Casimir inequalities for a spin-(2, 1) Heisenberg strip with two sites and two triangles per cell

Each cell n ∈ ℤ has spins aₙ and bₙ of lengths 2 and 1 (ħ = 1), and

H = Σₙ [3 (aₙ·bₙ + bₙ·aₙ₊₂) + 4 (aₙ·aₙ₊₁ + aₙ·aₙ₊₂)].

Bound the ground-state energy per cell, e, in exact rationals by adding angular momenta.

Bounds are rounded outwards (lower ones down, upper ones up), but a fraction's decimal after ≈ is rounded to the nearest. The gap and percentages come from the printed bounds, and the one after “at most” is rounded up.

Averaged over n, let x = ⟨aₙ·bₙ + bₙ·aₙ₊₂⟩/2, y = ⟨aₙ·aₙ₊₁⟩ and z = ⟨aₙ·aₙ₊₂⟩, so that e = 6x + 4y + 4z. A block here is two groups of spins, with one coupling inside each and one between them. The pairs in a group of total length A add up to [A(A + 1) − Σs(s + 1)]/2, and groups of lengths A ≥ B have a scalar product in [−B(A + 1), AB]. A block's lowest level, averaged over its images under the lattice's symmetries, is a linear inequality on the means, and a linear program combines these.

Single bonds give x ≥ −3, y ≥ −6 and z ≥ −6, so e ≥ −18 − 24 − 24 = −66.

Blocks of three spins:
- With a₁ + a₃ of length 0, 1, 2, 3 or 4, 2 b₁·(a₁ + a₃) + a₁·a₃ is at least −6, −9, −9, −8 or −6, so 4x + z ≥ −9 (the last optimum had −18).
- (a₁ + a₂ + a₃)² ≥ 0 puts its three pairs' sum at or above (0 − 3×6)/2, so 2y + z ≥ −9 (was −18).
- With a₁ + a₃ of length 0, 1, 2, 3 or 4, 2 a₂·(a₁ + a₃) + 3 a₁·a₃ is at least −18, −21, −21, −16 or −8, so 4y + 3z ≥ −21 (was −42).
Then e = (3/2)(4x + z) + (2y + z) + (1/2)(4y + 3z) ≥ −27/2 − 9 − 21/2 = −33. An optimal point is x = −3/2, y = −3, z = −3.

Blocks of four spins:
- With a₁ + a₃ of length 0, 1, 2, 3 or 4, (a₁ + a₃)·(b₁ + a₂) + 2 a₁·a₃ is at least −12, −14, −14, −12 or −7, so x + y + z ≥ −7 (was −15/2).
- With a₂ + a₃ of length 0, 1, 2, 3 or 4, 3 (a₁ + a₄)·(a₂ + a₃) + 5 a₂·a₃ is at least −30, −40, −45, −45 or −40, so 11y + 6z ≥ −45 (was −51).
Then e = (14/9)(x + y + z) + (10/9)(4x + z) + (2/9)(11y + 6z) ≥ −98/9 − 10 − 10 = −278/9 ≈ −30.8889. An optimal point is x = −13/9, y = −7/3, z = −29/9. Such blocks of five or six gain nothing in x, y and z alone.

Bring in the uncoupled p = ⟨aₙ·aₙ₊₃⟩ and q = ⟨aₙ·aₙ₊₄⟩, which must cancel in the end:
- With a₁ + a₂ + b₂ of length 0, 1, 2, 3, 4 or 5, −a₅·(a₁ + a₂ + b₂) + a₁·a₂ + a₁·b₂ + a₂·b₂ is at least −7, −8, −8, −7, −5 or −2, so x + y − p − q ≥ −8.
- With a₁ + a₃ of length 0, 1, 2, 3 or 4, 3 b₁·(a₁ + a₃) + a₁·a₃ is at least −6, −11, −12, −12 or −11, so 6x + z ≥ −12.
- With a₁ + a₂ + a₄ + a₅ of length 0, 1, 2, 3, 4, 5, 6, 7 or 8, 5 a₃·(a₁ + a₂ + a₄ + a₅) + 2 (a₁·a₂ + a₁·a₄ + a₁·a₅ + a₂·a₄ + a₂·a₅ + a₄·a₅) is at least −24, −37, −48, −52, −54, −54, −52, −48 or −42, so 7y + 6z + 2p + q ≥ −27.
- a₁·a₄ ≤ 2×2, so p ≤ 4.
Then e = (1/2)(x + y − p − q) + (1/4)(4x + z) + (3/4)(6x + z) + (1/2)(7y + 6z + 2p + q) − (1/2)p ≥ −4 − 9/4 − 9 − 27/2 − 2 = −123/4 = −30.75. An optimal point is x = −3/2, y = −39/16, z = −3, p = 4, q = 1/16.

Bring in the uncoupled r = ⟨aₙ·bₙ₊₁ + bₙ·aₙ₊₃⟩/2 and t = ⟨aₙ·bₙ₊₂ + bₙ·aₙ₊₄⟩/2, which must cancel in the end:
- Of the 21 choices of length for a₁ + a₄ + a₅ and b₁ + a₃, 8 (b₁ + a₃)·(a₁ + a₄ + a₅) + 3 (a₁·a₄ + a₁·a₅ + a₄·a₅) + 18 b₁·a₃ is least at (2, 1), (5, 2) and (6, 3), the first giving −24 − 18 − 54 = −96, so 26x + 11y + 16z + 3p + 3q + 8r + 8t ≥ −96.
- With a₃ + a₄ of length 0, 1, 2, 3 or 4, 3 (a₃ + a₄)·(b₁ + a₂ + b₄ + a₅) + 7 a₃·a₄ is at least −42, −56, −63, −63 or −56, so 6x + 13y + 6z + 6r ≥ −63.
- Of the 15 choices of length for a₁ + b₁ and a₄ + a₅, −20 (a₁ + b₁)·(a₄ + a₅) + 17 a₁·b₁ + 15 a₄·a₅ is least at (1, 1), (3, 3) and (3, 4), the first giving −20 − 51 − 75 = −146, so 17x + 15y − 20p − 20q − 20r − 20t ≥ −146.
- With a₁ + b₁ of length 1, 2 or 3, −a₄·(a₁ + b₁) + a₁·b₁ is at least −2 − 3 = −5, −4 − 1 = −5 or −6 + 2 = −4, so x − p − r ≥ −5.
Then e = (15/208)(26x + 11y + 16z + 3p + 3q + 8r + 8t) + (1/52)(6x + 13y + 6z + 6r) + (3/104)(17x + 15y − 20p − 20q − 20r − 20t) + (59/104)(6x + z) + (3/26)(x − p − r) + (75/208)(7y + 6z + 2p + q) − (51/208)p ≥ −90/13 − 63/52 − 219/52 − 177/26 − 15/26 − 2025/208 − 51/52 = −6333/208 ≈ −30.4471.

All two-group blocks of up to six among nine consecutive spins (ordered a₁, b₁, a₂, …), with 13 unknowns, give e ≥ −29.1068 from 13 inequalities, a separate certificate that is not printed. The uncoupled p, q, r and t were picked with hindsight, by trying subsets of the means in this program's certificate.

From above, take products of blocks in which two groups at full length are coupled to their least total spin. The projection theorem gives the moments, and a bond between blocks has their product. Periods of 1, 2, 3 and 4 cells were searched.
- Single spins, repeated every four cells: point a₁, b₂, b₃, a₄, b₄ up and b₁, a₂, a₃ down. Then x = (−4×2 + 4×2)/8 = 0, y = (−2×4 + 2×4)/4 = 0 and z = −4, so e ≤ −16.
- Pairs, repeated every three cells: couple a₃ with b₁ to total spin 1, pointing down, so that ⟨b₁·a₃⟩ = −3, ⟨aᶻ₃⟩ = −3/2 and ⟨bᶻ₁⟩ = 1/2; likewise a₂ with b₂, pointing down; point a₁, b₃ up. Then x = (2×1 − 2×3 − 2×3/2)/6 = −7/6, y = (−2×3 + 9/4)/3 = −5/4 and z = (−2×3 + 9/4)/3 = −5/4, so e ≤ −17.
- Up to four spins, repeated every two cells: couple a₁ + b₂ (spin 3) with b₁ + a₂ (spin 3) to a singlet, so that, for example, ⟨a₁·a₂⟩ = −16/3, ⟨b₁·b₂⟩ = −4/3 and ⟨a₁·b₁⟩ = −8/3. Then x = (−2×8/3 + 2×0)/4 = −4/3, y = (−16/3 + 0)/2 = −8/3 and z = 0, so e ≤ −56/3 ≈ −18.6667.

Numerically, locally translation-invariant density matrices on 6 spins certify e ≥ −29.385 (0.7 s for the best cluster tried), and a matrix-product state of bond dimension 32 certifies e ≤ −25.488 (2 s). The gap between the rational bounds −29.1068 (from all two-group blocks) and −56/3 is 10.4, about 41% of |e| ≈ 25.488. By the numerical bounds, the rational lower bound's own error is at most 35% of that gap.

The matrix-product state has x = −1.218, y = −2.220, z = −2.325, p = 3.384, q = −1.347, r = −0.841 and t = 1.694 (uncertified). Its excess over −6333/208, which includes its own error, is the sum of each inequality's slack times its multiplier:

inequality | slack | multiplier | product
26x + 11y + 16z + 3p + 3q + 8r + 8t ≥ −96 | 15.647 | 15/208 | 1.128
6x + 13y + 6z + 6r ≥ −63 | 7.836 | 1/52 | 0.151
17x + 15y − 20p − 20q − 20r − 20t ≥ −146 | 34.194 | 3/104 | 0.986
6x + z ≥ −12 | 2.367 | 59/104 | 1.343
x − p − r ≥ −5 | 1.239 | 3/26 | 0.143
7y + 6z + 2p + q ≥ −27 | 2.931 | 75/208 | 1.057
p ≤ 4 | 0.616 | 51/208 | 0.151

These products, from the rounded means, add up to 4.959.